A particle in a wavy disc with the harmonic 5

A hard wall follows (1.5ρ cos t, ρ sin t), with ρ = 1 + 0.05 cos 5t. Bound the lowest eigenvalue λ of the continuum −∇² inside.

Bounds, including those on the sums u and v, are rounded outwards (lower ones down, upper ones up). Percentages come from the printed bounds.

The area is 1.501875π, so Faber–Krahn gives λ ≥ 3.850. In polar coordinates, these two sums solve −∇²ψ = k²ψ exactly, for k = 2.03 and 2.07:

u = J₀(2.03r) + 0.02 J₁(2.03r) cos θ + 0.56 J₂(2.03r) cos 2θ − 0.26 J₃(2.03r) cos 3θ + 0.04 J₄(2.03r) cos 4θ + 2.8 J₅(2.03r) cos 5θ
v = J₀(2.07r) + 0.03 J₁(2.07r) cos θ + 0.54 J₂(2.07r) cos 2θ − 0.26 J₃(2.07r) cos 3θ + 0.03 J₄(2.07r) cos 4θ + 2.5 J₅(2.07r) cos 5θ

Along the part of the wall that symmetry doesn't repeat, with each term rounded to three decimals and left out if that gives zero:

t | r, θ | u on the wall | v on the wall
0° | 1.575, 0.0° | −0.319 + 0.005 + 0.271 − 0.089 + 0.006 + 0.157 = 0.031 | −0.335 + 0.007 + 0.259 − 0.092 + 0.005 + 0.152 = −0.004
15° | 1.491, 10.1° | −0.269 + 0.006 + 0.256 − 0.070 + 0.004 + 0.079 = 0.006 | −0.288 + 0.009 + 0.246 − 0.073 + 0.003 + 0.077 = −0.026
30° | 1.332, 21.1° | −0.144 + 0.008 + 0.195 − 0.030 − 0.020 = 0.009 | −0.167 + 0.012 + 0.190 − 0.031 − 0.020 = −0.016
45° | 1.230, 33.7° | −0.047 + 0.008 + 0.096 + 0.011 − 0.002 − 0.053 = 0.013 | −0.071 + 0.012 + 0.094 + 0.011 − 0.002 − 0.052 = −0.008
60° | 1.174, 49.1° | 0.011 + 0.007 − 0.034 + 0.043 − 0.002 − 0.018 = 0.007 | −0.013 + 0.010 − 0.034 + 0.045 − 0.002 − 0.018 = −0.012
75° | 1.091, 68.1° | 0.102 + 0.004 − 0.161 + 0.039 + 0.030 = 0.014 | 0.078 + 0.006 − 0.158 + 0.041 + 0.029 = −0.004
90° | 1.000, 90.0° | 0.207 − 0.201 + 0.001 = 0.007 | 0.184 − 0.199 + 0.001 = −0.014
105° | 0.991, 111.9° | 0.217 − 0.004 − 0.144 − 0.031 − 0.019 = 0.019 | 0.195 − 0.006 − 0.142 − 0.032 − 0.019 = −0.004
120° | 1.117, 130.9° | 0.073 − 0.007 − 0.033 − 0.038 − 0.002 + 0.015 = 0.008 | 0.049 − 0.011 − 0.032 − 0.040 − 0.002 + 0.014 = −0.022
135° | 1.320, 146.3° | −0.133 − 0.007 + 0.101 − 0.012 − 0.003 + 0.073 = 0.019 | −0.156 − 0.011 + 0.098 − 0.013 − 0.002 + 0.071 = −0.013
150° | 1.452, 158.9° | −0.242 − 0.007 + 0.201 + 0.035 + 0.001 + 0.029 = 0.017 | −0.262 − 0.009 + 0.195 + 0.036 + 0.029 = −0.011
165° | 1.453, 169.9° | −0.242 − 0.007 + 0.255 + 0.067 + 0.004 − 0.071 = 0.006 | −0.262 − 0.010 + 0.246 + 0.070 + 0.003 − 0.069 = −0.022
180° | 1.425, 180.0° | −0.222 − 0.008 + 0.270 + 0.075 + 0.005 − 0.103 = 0.017 | −0.243 − 0.011 + 0.262 + 0.078 + 0.004 − 0.100 = −0.010

A fine grid with a bound on the second derivative proves u ≥ 0.0014 and v ≤ −0.0035 on the whole wall. As v(0) = 1, a nodal domain of v lies inside, so λ ≤ 2.07² = 4.2849. If u were negative somewhere inside, that nodal domain would have the level 2.03², and so by Faber–Krahn an area of at least 1.403π. For r ≤ 0.35, |Jₘ(x)| ≤ (x/2)ᵐ/m! gives u ≥ J₀(0.7105) − 0.045 > 0. The remaining area 1.379375π is too small. So u is positive, and by Barta λ ≥ 2.03² = 4.1209. Linear programs for the coefficients, which must leave a margin for the gaps in the grid, give:

highest order | lower | upper | gap/upper | time
0 | 2.33 | 6.04 | 61% | 0.2 s
1 | 2.50 | 5.79 | 57% | 0.3 s
2 | 3.77 | 4.62 | 18% | 0.4 s
4 | 3.82 | 4.55 | 16% | 0.6 s
7 | 4.154 | 4.248 | 2.2% | 0.9 s
11 | 4.191 | 4.211 | 0.47% | 1.2 s
17 | 4.1982 | 4.2039 | 0.14% | 1.9 s

The best lower bound, 4.1982, beats Faber–Krahn by 9.0%.